Cluster expansion of a lattice gas on the breathing pyrochlore lattice: how to share the energy among clusters

The infinite breathing pyrochlore lattice has sites (0,0,0), (2,2,0), (2,0,2), (0,2,2), repeated with periods (5,5,0), (5,0,5) and (0,5,5), with metric R² = x² + y² + z². Each site has an occupation n = 0 or 1, and H = Σ V nᵢnⱼ + Σ W nᵢnⱼnₖ + Σ Y nᵢnⱼnₖnₗ − Σ μ nᵢ, counting each pair once, with couplings labelled by symmetry class. W acts on every image of the equilateral triangle (0,0,0), (2,2,0), (2,0,2) (1 per site). Y acts on every image of the regular tetrahedron (0,0,0), (2,2,0), (2,0,2), (0,2,2) (1/4 per site).

class | R² | example | pairs per site
1 | 8 | (0,0,0) to (2,2,0) | 3/2
2 | 18 | (−3,−3,0) to (0,0,0) | 3/2
4 | 50 | (0,0,0) to (−5,5,0) | 3

Bound the ground-state energy per site, E₀, for (V₁, V₂, V₄, W, Y, μ) = (3, −1, −1, 1, 1, 7), (5, 3, 2, −1, 1, 12) and (5, 1, 1, 2, 1, 19).

With spatial averages θ = ⟨n⟩, P = ⟨nᵢnⱼ⟩, T = ⟨nᵢnⱼnₖ⟩ and U = ⟨nᵢnⱼnₖnₗ⟩, the energy per site is E = (3/2)V₁P₁ + (3/2)V₂P₂ + 3V₄P₄ + WT + (1/4)YU − μθ. If a cluster's energy ε averages to E over its symmetry images, then E₀ ≥ min ε. Equal shares divide each coefficient by the number of such terms in the cluster. Optimized shares, from a linear program, move weight between terms that are congruent under the lattice's symmetries. Consistent marginals also allow differences of congruent products that are not in H, which average to zero too. Every bound is checked exactly on all states. The clusters need not be nested, and a site's letter also stands for its value.

sites | cluster | terms in θ, P₁, P₂, P₄, T, U | states up to symmetry
7 | a (0,0,0), b (2,2,0), c (5,5,0), d (2,0,2), e (0,2,2), f (5,0,5), g (0,5,5) | 7, 6, 3, 3, 4, 1 | 40
8 | a (−5,−5,0), b (−3,−3,0), c (0,0,0), d (2,2,0), e (−3,−5,2), f (−5,−3,2), g (2,0,2), k (0,2,2) | 8, 12, 1, 2, 8, 2 | 88
10 | a (0,−3,−3), b (−3,0,−3), c (−5,−5,0), d (−3,−3,0), e (0,0,0), f (2,2,0), g (−3,−5,2), k (−5,−3,2), l (2,0,2), m (0,2,2) | 10, 12, 6, 2, 8, 2 | 312
12 | a (−5,0,−5), b (−3,2,−5), c (−3,0,−3), d (−5,2,−3), e (−5,−5,0), f (−3,−3,0), g (0,0,0), k (2,2,0), l (−3,−5,2), m (−5,−3,2), o (2,0,2), p (0,2,2) | 12, 18, 3, 6, 12, 3 | 752

The 7-site cluster can be checked by hand. The table below lists its states up to symmetry, with their sums of the terms in θ, P₁, P₂, P₄, T, U, and their energies.
For (3, −1, −1, 1, 1, 7), equal shares for (θ, P₁, P₂, P₄, T, U) are (−1, 3/4, −1/2, −1, 1/4, 1/4), which gives ε₁ ≥ −33/4. Adding (7/3)(c + f + g) − (13/8)(b + d + e) − (17/8)a, which averages to 0, gives ε₁′ ≥ −47/8.
For (5, 3, 2, −1, 1, 12), equal shares are (−12/7, 5/4, 3/2, 2, −1/4, 1/4), which gives ε₂ ≥ −109/28. Adding −(2/7)(c + f + g) + (3/14)(b + d + e) + (3/14)a, which averages to 0, gives ε₂′ ≥ −15/4.
For (5, 1, 1, 2, 1, 19), equal shares are (−19/7, 5/4, 1/2, 1, 1/2, 1/4), which gives ε₃ ≥ −247/28. Adding (37/42)(c + f + g) − (11/14)(b + d + e) − (2/7)a, which averages to 0, gives ε₃′ ≥ −95/12.

abcdefg | sums of its terms | 4ε₁ | 24ε₁′ | 28ε₂ | 4ε₂′ | 28ε₃ | 12ε₃′
0000000 | 0, 0, 0, 0, 0, 0 | 0 | 0 | 0 | 0 | 0 | 0
0000001 | 1, 0, 0, 0, 0, 0 | −4 | 32 | −48 | −8 | −76 | −22
0000011 | 2, 0, 0, 1, 0, 0 | −12 | 40 | −40 | −8 | −124 | −32
0000100 | 1, 0, 0, 0, 0, 0 | −4 | −63 | −48 | −6 | −76 | −42
0000101 | 2, 0, 1, 0, 0, 0 | −10 | −43 | −54 | −8 | −138 | −58
0000110 | 2, 0, 0, 0, 0, 0 | −8 | −31 | −96 | −14 | −152 | −64
0000111 | 3, 0, 1, 1, 0, 0 | −18 | −35 | −46 | −8 | −186 | −68
0001100 | 2, 1, 0, 0, 0, 0 | −5 | −108 | −61 | −7 | −117 | −69
0001101 | 3, 1, 1, 0, 0, 0 | −11 | −88 | −67 | −9 | −179 | −85
0001111 | 4, 1, 2, 1, 0, 0 | −21 | −92 | −17 | −3 | −213 | −89
0010011 | 3, 0, 0, 3, 0, 0 | −24 | 24 | 24 | 0 | −144 | −30
0010110 | 3, 0, 0, 1, 0, 0 | −16 | −23 | −88 | −14 | −200 | −74
0010111 | 4, 0, 1, 3, 0, 0 | −30 | −51 | 18 | 0 | −206 | −66
0011100 | 3, 1, 0, 0, 0, 0 | −9 | −76 | −109 | −15 | −193 | −91
0011101 | 4, 1, 1, 1, 0, 0 | −19 | −80 | −59 | −9 | −227 | −95
0011111 | 5, 1, 2, 3, 0, 0 | −33 | −108 | 47 | 5 | −233 | −87
0101100 | 3, 3, 0, 0, 1, 0 | −2 | −129 | −46 | −4 | −109 | −75
0101101 | 4, 3, 1, 0, 1, 0 | −8 | −109 | −52 | −6 | −171 | −91
0101111 | 5, 3, 2, 1, 1, 0 | −18 | −113 | −2 | 0 | −205 | −95
0111111 | 6, 3, 3, 3, 1, 0 | −32 | −141 | 104 | 14 | −211 | −87
1000000 | 1, 0, 0, 0, 0, 0 | −4 | −75 | −48 | −6 | −76 | −36
1000001 | 2, 0, 0, 0, 0, 0 | −8 | −43 | −96 | −14 | −152 | −58
1000011 | 3, 0, 0, 1, 0, 0 | −16 | −35 | −88 | −14 | −200 | −68
1000100 | 2, 1, 0, 0, 0, 0 | −5 | −120 | −61 | −7 | −117 | −63
1000101 | 3, 1, 1, 0, 0, 0 | −11 | −100 | −67 | −9 | −179 | −79
1000110 | 3, 1, 0, 0, 0, 0 | −9 | −88 | −109 | −15 | −193 | −85
1000111 | 4, 1, 1, 1, 0, 0 | −19 | −92 | −59 | −9 | −227 | −89
1001100 | 3, 3, 0, 0, 1, 0 | −2 | −141 | −46 | −4 | −109 | −69
1001101 | 4, 3, 1, 0, 1, 0 | −8 | −121 | −52 | −6 | −171 | −85
1001111 | 5, 3, 2, 1, 1, 0 | −18 | −125 | −2 | 0 | −205 | −89
1010011 | 4, 0, 0, 3, 0, 0 | −28 | −51 | −24 | −6 | −220 | −66
1010110 | 4, 1, 0, 1, 0, 0 | −17 | −80 | −101 | −15 | −241 | −95
1010111 | 5, 1, 1, 3, 0, 0 | −31 | −108 | 5 | −1 | −247 | −87
1011100 | 4, 3, 0, 0, 1, 0 | −6 | −109 | −94 | −12 | −185 | −91
1011101 | 5, 3, 1, 1, 1, 0 | −16 | −113 | −44 | −6 | −219 | −95
1011111 | 6, 3, 2, 3, 1, 0 | −30 | −141 | 62 | 8 | −225 | −87
1101100 | 4, 6, 0, 0, 4, 1 | 7 | −126 | −3 | 3 | −31 | −45
1101101 | 5, 6, 1, 0, 4, 1 | 1 | −106 | −9 | 1 | −93 | −61
1101111 | 6, 6, 2, 1, 4, 1 | −9 | −110 | 41 | 7 | −127 | −65
1111111 | 7, 6, 3, 3, 4, 1 | −23 | −138 | 147 | 21 | −133 | −57

For (3, −1, −1, 1, 1, 7), take vacancies only where x + y ≡ 4 mod 5 (4-site cell, space group R3m). Its moments (θ, P₁, P₂, P₄, T, U) are (3/4, 1/2, 1/2, 3/4, 1/4, 0), so E₀ ≤ −23/4. The table gives a lowest state of each cluster under equal shares, and its lower bounds. Gaps, in brackets, are relative to the ordering energy (a uniformly random configuration’s energy minus this one’s), −215/64 + 23/4 = 153/64. Consistent marginals gain nothing over optimized shares on these clusters.

sites | lowest state | equal | optimized
7 | 0011111 | −33/4 (105%) | −47/8 (5.2%)
8 | 01101111 | −29/4 (63%) | −49/8 (16%)
10 | 1101101111 | −38/5 (77%) | −49/8 (16%)
12 | 001101101111 | −25/4 (21%) | −121/20 (13%)

So −47/8 ≤ E₀ ≤ −23/4. On 7 sites equal shares pick 0011111, which, averaged over the cluster's symmetries, gives ⟨a⟩ = 0 but ⟨c⟩ = 1, although these are congruent.

For (5, 3, 2, −1, 1, 12), take particles only at (2,0,−8), (5,2,−3), (7,−3,0), (0,0,0), (−8,2,0), (12,2,0), (5,5,0), (0,−8,2), (0,2,2), (−3,5,2), (−3,0,7), (0,0,10), with periods (5,5,10), (−5,10,5), (10,10,−10) (36-site cell, space group P3₂). Its moments are (1/3, 1/18, 1/18, 0, 0, 0), so E₀ ≤ −10/3. Gaps, in brackets, are relative to the ordering energy, −103/64 + 10/3 = 331/192. An entry “same” repeats the bound to its left.

sites | lowest state | equal | optimized | marginals
7 | 0011100 | −109/28 (32%) | −15/4 (24%) | same
8 | 10110110 | −41/8 (104%) | −19/4 (82%) | same
10 | 1110010110 | −26/5 (108%) | −4 (39%) | −19/5 (27%)
12 | 000110111000 | −25/6 (48%) | −43/12 (15%) | same

So −43/12 ≤ E₀ ≤ −10/3. On 7 sites equal shares pick 0011100, which gives ⟨b⟩ = 2/3 but ⟨c⟩ = 1/3. On 10 sites optimized shares still allow 0001100110 (1/6), 0100111100 (1/3), 0101010110 (1/3) and 1110010110 (1/6), which give ⟨ag⟩ = 1/4 but ⟨dl⟩ = 1/3.

For (5, 1, 1, 2, 1, 19), take vacancies only at (−3,0,−3), (7,0,−3), (5,2,−3), (0,0,0), (−8,2,0), (12,2,0), (5,5,0), (−3,7,0), (0,−8,2), (0,2,2), (0,0,10), (2,0,12), with periods (5,5,10), (−5,10,5), (10,10,−10) (36-site cell, space group P3₁). Its moments are (2/3, 7/18, 7/18, 1/3, 1/6, 0), so E₀ ≤ −47/6. Gaps, in brackets, are relative to the ordering energy, −399/64 + 47/6 = 307/192.

sites | lowest state | equal | optimized | marginals
7 | 1010111 | −247/28 (62%) | −95/12 (5.2%) | same
8 | 10110110 | −73/8 (81%) | −33/4 (26%) | same
10 | 1110010110 | −99/10 (129%) | −8 (10%) | −159/20 (7.3%)
12 | 011110111110 | −8 (10%) | −95/12 (5.2%) | same

So −95/12 ≤ E₀ ≤ −47/6. On 10 sites optimized shares still allow 0001100110 (1/6), 0100111100 (1/3), 0101010110 (1/3) and 1110010110 (1/6), which give ⟨abc⟩ = 1/6 but ⟨adl⟩ = 1/12.

The linear programs for the two largest clusters took 0.1 s on 10 sites and 0.3 s on 12 sites.